Kambe's coupling scheme for a Heisenberg magnet on a tetrahedron

Site i has spin sᵢ and spin vector Sᵢ (ħ = 1). Find the lowest eigenvalue E₀, and the fields h at which the magnetization jumps when −hΣᵢ Sᵢᶻ is added, for
  (a) H = 5S₁·S₂ + 2S₁·S₃ + S₁·S₄ + 2S₂·S₃ + S₂·S₄ + S₃·S₄, with all spins 1
  (b) H = −S₁·S₂ + 2S₁·S₃ + 2S₁·S₄ + 2S₂·S₃ + 2S₂·S₄ + 2S₃·S₄, with all spins 1/2
  (c) H = 2S₁·S₂ + 5S₁·S₃ + 2S₁·S₄ + 5S₂·S₃ + 2S₂·S₄ + 2S₃·S₄, with all spins 1
  (d) H = 6S₁·S₂ + 4S₁·S₃ + S₁·S₄ + 4S₂·S₃ + S₂·S₄ + S₃·S₄, with all spins 1/2

(a) Let A = S₁ + S₂, B = A + S₃, S = B + S₄. Then
  H = 5S₁·S₂ + 2A·S₃ + B·S₄ = (3/2)A² + (1/2)B² + (1/2)S² − 13.
These squares commute, a group of spin p has the square p(p + 1), and only the triangle rule ties their spins. For each spin of each group, keep the least sum of the terms within it, with the spins of its two parts that reach it:
  For A, spin 0 gives 0; 1 gives 3; 2 gives 9
  For B, spin 0 from (1, 1) gives 3; 1 from (0, 1) gives 1; 2 from (1, 1) gives 3 + 3 = 6; 3 from (2, 1) gives 9 + 6 = 15
  For S, spin 0 from (1, 1) gives 1; 1 from (1, 1) gives 1 + 1 = 2; 2 from (1, 1) gives 1 + 3 = 4; 3 from (2, 1) gives 6 + 6 = 12; 4 from (3, 1) gives 15 + 10 = 25

So E₀ = 1 − 13 = −12, at total spin 0. Minimizing each square separately would give −13, 8.3% too low. The slopes of the lower convex hull of the last line are the fields: the magnetization jumps to 1 at h = 1, to 2 at h = 2, to 3 at h = 8 and to 4 at h = 13.

(b) With the same groups,
  H = −S₁·S₂ + 2A·S₃ + 2B·S₄ = −(3/2)A² + S² − 3/4.
The least partial sums are
  For A, spin 0 gives 0; 1 gives −3
  For B, spin 1/2 from (1, 1/2) gives −3; 3/2 from (1, 1/2) gives −3
  For S, spin 0 from (1/2, 1/2) gives −3; 1 from (1/2, 1/2) gives −3 + 2 = −1; 2 from (3/2, 1/2) gives −3 + 6 = 3

So E₀ = −3 − 3/4 = −15/4, at total spin 0. Every square is at its own optimum. The magnetization jumps to 1 at h = 2 and to 2 at h = 4.

(c) With the same groups,
  H = 2S₁·S₂ + 5A·S₃ + 2B·S₄ = −(3/2)A² + (3/2)B² + S² − 11.
The least partial sums are
  For A, spin 0 gives 0; 1 gives −3; 2 gives −9
  For B, spin 0 from (1, 1) gives −3; 1 from (2, 1) gives −9 + 3 = −6; 2 from (2, 1) gives −9 + 9 = 0; 3 from (2, 1) gives −9 + 18 = 9
  For S, spin 0 from (1, 1) gives −6; 1 from (1, 1) gives −6 + 2 = −4; 2 from (1, 1) gives −6 + 6 = 0; 3 from (2, 1) gives 12; 4 from (3, 1) gives 9 + 20 = 29

So E₀ = −6 − 11 = −17, at total spin 0. Minimizing each square separately would give −20, 18% too low. The magnetization jumps to 1 at h = 2, to 2 at h = 4, to 3 at h = 12 and to 4 at h = 17.

(d) With the same groups,
  H = 6S₁·S₂ + 4A·S₃ + B·S₄ = A² + (3/2)B² + (1/2)S² − 51/8.
The least partial sums are
  For A, spin 0 gives 0; 1 gives 2
  For B, spin 1/2 from (0, 1/2) gives 9/8; 3/2 from (1, 1/2) gives 2 + 45/8 = 61/8
  For S, spin 0 from (1/2, 1/2) gives 9/8; 1 from (1/2, 1/2) gives 9/8 + 1 = 17/8; 2 from (3/2, 1/2) gives 61/8 + 3 = 85/8

So E₀ = 9/8 − 51/8 = −21/4, at total spin 0. Every square is at its own optimum. The magnetization jumps to 1 at h = 1 and to 2 at h = 17/2.